A particle in a polyomino of 22 squares

· · · · A · ·
· B C D E F G
H I J K · · ·
L M N O P · ·
Q · R S T U ·
· · · V · · ·

A to V are unit squares. Bound the lowest eigenvalue λ of the continuum −∇² in the lettered region, with ψ = 0 on its walls. Which shared edges matter most to the lower bound?

Bounds are rounded outwards (lower ones down, upper ones up). Gaps and losses come from the printed bounds.

Enlarging the region lowers λ, so the enclosing 7×6 box gives λ ≥ π²(1/49 + 1/36) ≥ 0.4755. Rounding it into a disc of the same area 22 also lowers it (Faber–Krahn), so λ ≥ 2.4048²π/22 ≥ 0.8258. Along a wall-to-wall chord of length ℓ, the kinetic energy is at least π²/ℓ² per unit probability. Summed over the axis-parallel chords through a point, 1/ℓ² is 1/36 + 1/25 = 61/900 in D; 1/25 + 1/25 = 2/25 in O; 1/36 + 1/16 = 13/144 in C; 1/25 + 1/16 = 41/400 in K, N and S; 1/16 + 1/16 = 1/8 in J and R; 1/36 + 1/9 = 5/36 in B; and no less in A, E, F, G, H, I, L, M, P, Q, T, U and V. So λ ≥ 61π²/900 ≥ 0.6689.

The inscribed 3×3 rectangle BCDIJKMNO gives λ ≤ 2π²/9 ≤ 2.194. A better trial state mixes the normalized ground states of four rectangles, each extended by zero: u₁ on BCDIJKMNO (3×3, level 2.194), u₂ on CDJKNORS (2×4, level 3.085), u₃ on HIJKLMNO (4×2, level 3.085) and u₄ on NOPRST (3×2, level 3.565). Where they overlap, (∫uᵢuⱼ, ∫∇uᵢ·∇uⱼ) is (0.722, 1.24) for u₁u₂ and u₁u₃; (0.113, −0.384) for u₁u₄; (0.509, 0.629) for u₂u₃; (0.486, 0.834) for u₂u₄; (0.140, −0.385) for u₃u₄. These are rounded to the safe side, and ψ = 10u₁ + 2u₂ + 4u₃ + 5u₄ has ∫ψ² ≥ 266.404 and ∫|∇ψ|² ≤ 491.969, so λ ≤ 1.847.

Hersch's method gives each shared edge its own number p, and adds p∫ψ² over that edge to the energy on one side and −p∫ψ² on the other, which changes nothing in total. Each square then separates into intervals with these Robin coefficients at their ends (∞ at walls), and λ is at least the lowest square's level. The table gives each interval's two coefficients and its ground state, with rounded constants and coordinates measured within the square, and adds up the exact levels, each rounded down.

square | x ends: ground state | y ends: ground state | level ≥
A | (∞, ∞): sin(πx) | (−2.91, ∞): sinh(2.89(1−y)) | 9.869 − 8.365 = 1.504
B | (∞, −0.33): sin(1.33x) | (−1.09, ∞): sinh(0.524(1−y)) | 1.761 − 0.275 = 1.486
C | (0.33, 0.6): cos(0.921x − 0.34) | (−0.78, ∞): sin(0.795(1−y)) | 0.848 + 0.631 = 1.479
D | (−0.6, 2.12): sin(0.405(1−x) + 0.19) | (−0.51, ∞): sin(1.15(1−y)) | 0.163 + 1.333 = 1.496
E | (−2.12, 2.89): sinh(2.11(1−x) + 0.93) | (∞, 2.91): sin(2.44y) | −4.454 + 5.969 = 1.515
F | (−2.89, 2.91): sinh(2.89(1−x) + 2.8) | (∞, ∞): sin(πy) | −8.352 + 9.869 = 1.517
G | (−2.91, ∞): sinh(2.89(1−x)) | (∞, ∞): sin(πy) | −8.365 + 9.869 = 1.504
H | (∞, −1.51): sinh(1.30x) | (0.4, ∞): sin(1.79(1−y)) | −1.696 + 3.206 = 1.510
I | (1.51, −0.35): sin(0.672x + 0.42) | (0.2, 1.09): cos(1.02y − 0.19) | 0.451 + 1.030 = 1.481
J | (0.35, 0.43): cos(0.855x − 0.39) | (0.12, 0.78): cos(0.869y − 0.14) | 0.730 + 0.754 = 1.484
K | (−0.43, ∞): sin(1.24(1−x)) | (−0.37, 0.51): sinh(0.216(1−y) + 0.45) | 1.527 − 0.047 = 1.480
L | (∞, −0.73): sin(0.876x) | (2.91, −0.4): sin(0.846y + 0.28) | 0.767 + 0.716 = 1.483
M | (0.73, −0.75): cosh(0.756x + 2.0) | (∞, −0.2): sin(1.43y) | −0.572 + 2.050 = 1.478
N | (0.75, 0.19): cos(0.902x − 0.69) | (1.17, −0.12): cos(0.816y − 0.96) | 0.812 + 0.665 = 1.477
O | (−0.19, 1.42): sin(0.820(1−x) + 0.52) | (0.51, 0.37): cos(0.903y − 0.51) | 0.671 + 0.815 = 1.486
P | (−1.42, ∞): sinh(1.17(1−x)) | (0.21, ∞): sin(1.69(1−y)) | −1.371 + 2.870 = 1.499
Q | (∞, ∞): sin(πx) | (∞, −2.91): sinh(2.89y) | 9.869 − 8.365 = 1.504
R | (∞, −0.22): sin(1.42x) | (∞, −1.17): sinh(0.726y) | 2.007 − 0.528 = 1.479
S | (0.22, 0.97): cos(0.992x − 0.22) | (2.91, −0.51): sin(0.708y + 0.24) | 0.984 + 0.501 = 1.485
T | (−0.97, 2.91): sinh(0.737(1−x) + 0.26) | (∞, −0.21): sin(1.42y) | −0.544 + 2.028 = 1.484
U | (−2.91, ∞): sinh(2.89(1−x)) | (∞, ∞): sin(πy) | −8.365 + 9.869 = 1.504
V | (∞, ∞): sin(πx) | (∞, −2.91): sinh(2.89y) | 9.869 − 8.365 = 1.504

Hence λ ≥ 1.477, set by N. Subdividing tightens this. Each row below uses the optimal p on its grid for the lower bound, and Rayleigh–Ritz with piecewise biquadratic functions for the upper one. Graded parts grow as 1:3:5:… from both ends.

parts per side | numbers p | functions | lower | upper | gap/upper | time
1 | 28 | 57 | 1.483 | 1.644 | 9.8% | 7 ms
2 equal | 144 | 289 | 1.547 | 1.628 | 5.0% | 20 ms
4 equal | 640 | 1281 | 1.584 | 1.622 | 2.3% | 40 ms
8 equal | 2688 | 5377 | 1.603 | 1.620 | 1.0% | 0.2 s
8 graded | 2688 | 5377 | 1.6093 | 1.6181 | 0.54% | 0.3 s
16 graded | 11008 | 22017 | 1.6153 | 1.6178 | 0.15% | 1.3 s

The certificate's 1.477 closes 82% of the gap between Faber–Krahn's 0.8258 and the upper bound 1.6178.

The undivided squares give 1.483 with optimal p. Here one edge at a time is held at p = 0, a plain Neumann cut, and the others are re-optimized.

edge | size of its best p | λ ≥ | loss
N–R | 1.17 | 1.346 | 0.137
O–P | 1.42 | 1.360 | 0.123
H–I | 1.52 | 1.367 | 0.116
C–J | 0.78 | 1.372 | 0.111
B–I | 1.09 | 1.385 | 0.098
S–V | 2.91 | 1.392 | 0.091
M–N | 0.74 | 1.393 | 0.090
J–K | 0.43 | 1.432 | 0.051
I–J | 0.35 | 1.444 | 0.039
O–S | 0.51 | 1.446 | 0.037
S–T | 0.97 | 1.447 | 0.036
K–O | 0.38 | 1.458 | 0.025
D–E | 2.13 | 1.461 | 0.022
L–M | 0.73 | 1.466 | 0.017

No other edge costs more than the last row. The largest p, 2.91 at A–E (tied with four others), isn't the most needed: its two squares hold <0.1% of the best trial state, and those of N–R hold 20%.